Stability against breakup of charges (−1, −1, −2, +2, +1) of masses (10, 2, 1.5, 1, 1) in a plane

Five point charges move in a continuous plane, with H = Σ pᵢ²/2mᵢ + Σᵢ<ⱼ qᵢqⱼ/rᵢⱼ and ħ = 1. Particles 1 to 5 have charges −1, −1, −2, +2, +1 and masses 10, 2, 1.5, 1, 1. E is the bottom of the spectrum, at zero total momentum. Labels such as 14 name groups of particles. Is there a bound state, and by how much?

All bounds are rounded outwards (lower ones down, upper ones up). Percentages come from the printed numbers and, except the first trial function's, are rounded down.

By the HVZ theorem the continuum starts at the lowest breakup into two fragments. A trial energy proves binding only against lower bounds on those. A fragment with no attraction counts as 0, and a pair with attraction −g/r and ν = 1/mᵢ + 1/mⱼ has −2g²/ν. Triples are bounded below by a verified local energy (Barta) or by their pairs, and quadruples by a splitting into triples. Upper bounds come from Gaussians or from their own breakups. Rounded outwards:
14: g = 2, ν = 1.1, energy [−7.2728, −7.2727]
15: g = 1, ν = 1.1, energy [−1.8182, −1.8181]
24: g = 2, ν = 1.5, energy [−5.3334, −5.3333]
25: g = 1, ν = 1.5, energy [−1.3334, −1.3333]
34: g = 4, ν = 5/3, energy −19.2
35: g = 2, ν = 5/3, energy −4.8
124: [−10.2099, −10.1437], at least 39% below its pair 14
125: [−1.9141, −1.8974], at least 4.3% below its pair 15
134: [−19.6850, −19.4660], at least 1.3% below its pair 34
135: [−4.8072, −4.8000], not shown to be below its pair 35
145: [−7.2852, −7.2727], not shown to be below its pair 14
234: [−19.3055, −19.2098], at least 0.051% below its pair 34
235: [−4.8073, −4.8000], not shown to be below its pair 35
245: [−5.3410, −5.3333], not shown to be below its pair 24
345: [−19.2501, −19.2000], not shown to be below its pair 34
1234: [−20.1295, −19.4660]
1235: [−4.8091, −4.8000]
1245: [−11.1014, −10.1662]
1345: [−23.2777, −21.5245]
2345: [−21.6449, −20.6637]

The breakups are:
fragments | their charges | energy
1345 + 2 | 0, −1 | [−23.2777, −21.5245]
125 + 34 | −1, 0 | [−21.1141, −21.0974]
234 + 15 | −1, 0 | [−21.1237, −21.0279]
134 + 25 | −1, 0 | [−21.0184, −20.7993]
2345 + 1 | 0, −1 | [−21.6449, −20.6637]
1234 + 5 | −2, +1 | [−20.1295, −19.4660]
345 + 12 | +1, −2 | [−19.2501, −19.2000]
124 + 35 | 0, −1 | [−15.0099, −14.9437]
235 + 14 | −2, +1 | [−12.0801, −12.0727]
1245 + 3 | +1, −2 | [−11.1014, −10.1662]
135 + 24 | −2, +1 | [−10.1406, −10.1333]
145 + 23 | +2, −3 | [−7.2852, −7.2727]
245 + 13 | +2, −3 | [−5.3410, −5.3333]
1235 + 4 | −3, +2 | [−4.8091, −4.8000]
123 + 45 | −4, +3 | 0
The threshold is in [−23.2777, −21.5245].

A first trial function is exp(−Σ aᵢⱼrᵢⱼ²), with a₁₄ = 0.035, a₁₅ = 1.3, a₂₄ = 0.019, a₂₅ = 0.0047, a₃₄ = 9.0, a₃₅ = 0.015 and the rest zero. Its kinetic energy is Σaν ≈ (0.035 × 1.1 + 1.3 × 1.1 + 0.019 × 1.5 + 0.0047 × 1.5 + 9.0 × 5/3 + 0.015 × 5/3) ≈ 16.53. Each ⟨1/r⟩ is √(2π/Ω), where Ω is the pair's resistance in a network of conductances aᵢⱼ: Ω₁₂ = 54.33, Ω₁₃ = 18.75, Ω₁₄ = 18.70, Ω₁₅ = 0.7621, Ω₂₃ = 43.04, Ω₂₄ = 42.94, Ω₂₅ = 54.36, Ω₃₄ = 0.1110, Ω₃₅ = 18.98, Ω₄₅ = 18.93. The potential energy is 0.3401 + 2 × 0.5789 − 2 × 0.5797 − 2.871 + 2 × 0.3821 − 2 × 0.3825 − 0.3400 − 4 × 7.524 − 2 × 0.5754 + 2 × 0.5761 ≈ −32.97. The total, about −16.44, is 29% short of −23.2777.

Sums of such Gaussians, with every aᵢⱼ locally optimized as a random search adds terms, under a growing cap on their widths, give in ball arithmetic the upper bounds U. Margins are relative, and rounded down.
Gaussians | U | margin below −23.2777 | below −21.5245 (no proof) | seconds
1 | −16.50 | −29.2% | −23.4% | 0.07
4 | −20.60 | −11.6% | −4.30% | 0.3
12 | −20.99 | −9.83% | −2.49% | 0.7
35 | −21.4724 | −7.76% | −0.243% | 1.5
100 | −21.5260 | −7.53% | 0.00696% | 4.0
300 | −21.7051 | −6.76% | 0.839% | 19

The best U is 0.18 below the fragments' own upper bound, but two upper bounds prove nothing. Binding stays unproved until 1345 + 2 can be shown to lie above −21.7051. A separate splitting of H into triples gives E ≥ −26.249, so the binding energy is at most 4.73.

In the last trial state (⟨1/r⟩ is rounded so as to raise the energy, and ⟨r⟩ is uncertified):
pairs | qᵢqⱼ | ⟨1/r⟩ | ⟨r⟩ | ⟨r⟩ of the pair alone
12 | +1 | 1.2567 | 1.21 | –
13 | +2 | 2.7896 | 0.583 | –
14 | −2 | 3.8987 | 0.555 | 0.275
15 | −1 | 3.3178 | 0.587 | 0.550
23 | +2 | 1.3792 | 1.22 | –
24 | −2 | 1.6084 | 1.21 | 0.375
25 | −1 | 1.8135 | 1.12 | 0.750
34 | −4 | 8.9934 | 0.229 | 0.208
35 | −2 | 2.6854 | 0.734 | 0.417
45 | +2 | 2.2431 | 0.752 | –